Quenched free energy of a disordered three-state Potts chain in fields

Each site of an infinite chain has one of three colours. A step adds a site, with weight u, v or w for its colour, times x if it repeats the last one. Steps are independently of type A with (x, v) = (3, 6) or B with (x, v) = (2, 3), with probabilities 2/3 and 1/3, and u = 1 and w = 1 throughout. Bound γ = lim ⟨ln Z⟩/N = −βf per step.

Bounds are rounded outwards (lower ones down, upper ones up), as are the least and greatest ratios below. Gaps come from the printed numbers.

The state is the last colour. From the old state (row) to the new (column), the transfer matrices are A = [3 6 1; 1 18 1; 1 6 3] and B = [2 3 1; 1 6 1; 1 3 2].

By Jensen, averaging Z itself bounds γ from above: (2/3)A + (1/3)B = [8 15 3; 3 42 3; 3 15 8]/3 has the characteristic polynomial 9λ³ − 174λ² + 637λ − 620 and top eigenvalue (53 + √1321)/6 ≈ 14.8909, so γ ≤ 2.7008. Multiplying each type's matrix by some c > 0 only adds ⟨ln c⟩ to γ, but can improve this annealed bound (Morita). Annealing shifts the types' frequencies to 0.841 and 0.159, and c = (2, 5) counters that. It gives [22 39 9; 9 102 9; 9 39 22]/3, with eigenvalue (133 + √7849)/6 ≈ 36.9324, and subtracting (2/3) ln 2 + (1/3) ln 5 leaves γ ≤ 2.6106. Such weights on runs of 2, 3 and 4 steps give 2.6102975, 2.6102958 and 2.6102958. From below, ln Z is convex in the entries' logarithms, so each entry may be replaced by its geometric mean: [2.62074 4.76220 1; 1 12.4805 1; 1 4.76220 2.62074] has eigenvalue 13.4495, and γ ≥ 2.5989.

End the product of matrices with the column e = (1, 2, 1), which doesn't change γ. A step M after the k steps W multiplies Z by a weighted mean of the ratios of WMe's components to We's, whatever came earlier. So the mean logarithms of the least and greatest ratio bound γ.
k = 0: Ae = (16, 38, 16): 16 to 19; Be = (9, 14, 9): 7 to 9. So (2/3) ln 16 + (1/3) ln 7 ≤ γ ≤ (2/3) ln 19 + (1/3) ln 9, or 2.497 ≤ γ ≤ 2.696.
k = 1: AAe = (292, 716, 292): 73/4 to 358/19; ABe = (120, 270, 120): 135/19 to 15/2; BAe = (162, 260, 162): 18 to 130/7; BBe = (69, 102, 69): 51/7 to 23/3. So (4/9) ln(73/4) + (2/9) ln(135/19) + (2/9) ln 18 + (1/9) ln(51/7) ≤ γ ≤ (4/9) ln(358/19) + (2/9) ln(15/2) + (2/9) ln(130/7) + (1/9) ln(23/3), or 2.589 ≤ γ ≤ 2.629.
k = 2: AAAe = (5464, 13472, 5464): 1366/73 to 18.816; AABe = (2100, 5100, 2100): 7.122 to 525/73; ABAe = (2208, 5004, 2208): 92/5 to 278/15; ABBe = (888, 1974, 888): 329/45 to 37/5; BAAe = (3024, 4880, 3024): 56/3 to 244/13; BABe = (1170, 1860, 1170): 93/13 to 65/9; BBAe = (1266, 1884, 1266): 422/23 to 314/17; BBBe = (513, 750, 513): 125/17 to 171/23. The unrounded ratios give 2.6063 ≤ γ ≤ 2.6138.
k = 3: AAAAe = (102688, 253424, 102688): 18.793 to 18.812; AAABe = (39000, 96000, 39000): 7.125 to 7.138; AABAe = (38856, 94488, 38856): 18.502 to 18.528; AABBe = (15396, 37308, 15396): 7.315 to 7.332; ABAAe = (41376, 93888, 41376): 431/23 to 18.763; ABABe = (15840, 35820, 15840): 995/139 to 165/23; ABBAe = (16368, 36444, 16368): 682/37 to 18.463; ABBBe = (6552, 14526, 6552): 7.358 to 273/37; BAAAe = (56808, 91760, 56808): 263/14 to 1147/61; BAABe = (21600, 34800, 21600): 435/61 to 50/7; BABAe = (21636, 34440, 21636): 1202/65 to 574/31; BABBe = (8586, 13620, 8586): 227/31 to 477/65; BBAAe = (23712, 35328, 23712): 18.729 to 18.752; BBABe = (9090, 13500, 9090): 7.165 to 7.181; BBBAe = (9450, 13836, 9450): 350/19 to 18.448; BBBBe = (3789, 5526, 3789): 921/125 to 421/57. The unrounded ratios give 2.6095 ≤ γ ≤ 2.6110.

Gaps are relative to the plain annealed bound's excess over the last row's midpoint, 0.0905.
k | sequences | γ ≥ | γ ≤ | gap | time
3 | 16 | 2.6095 | 2.6110 | 1.7% | <0.01 s
4 | 32 | 2.61015 | 2.61043 | 0.31% | <0.01 s
5 | 64 | 2.610268 | 2.610321 | 0.059% | <0.01 s
6 | 128 | 2.610290 | 2.610301 | 0.012% | <0.01 s
7 | 256 | 2.6102946 | 2.6102967 | 0.0023% | <0.01 s
8 | 512 | 2.61029551 | 2.61029589 | 0.00042% | <0.01 s

The periodic chain ABA = [98 1008 94; 198 2304 198; 94 1008 98] grows at 2.6051 per step, below γ. Long pure stretches, with eigenvalues 11 + √61 and (9 + √33)/2, give 2.6222, above γ.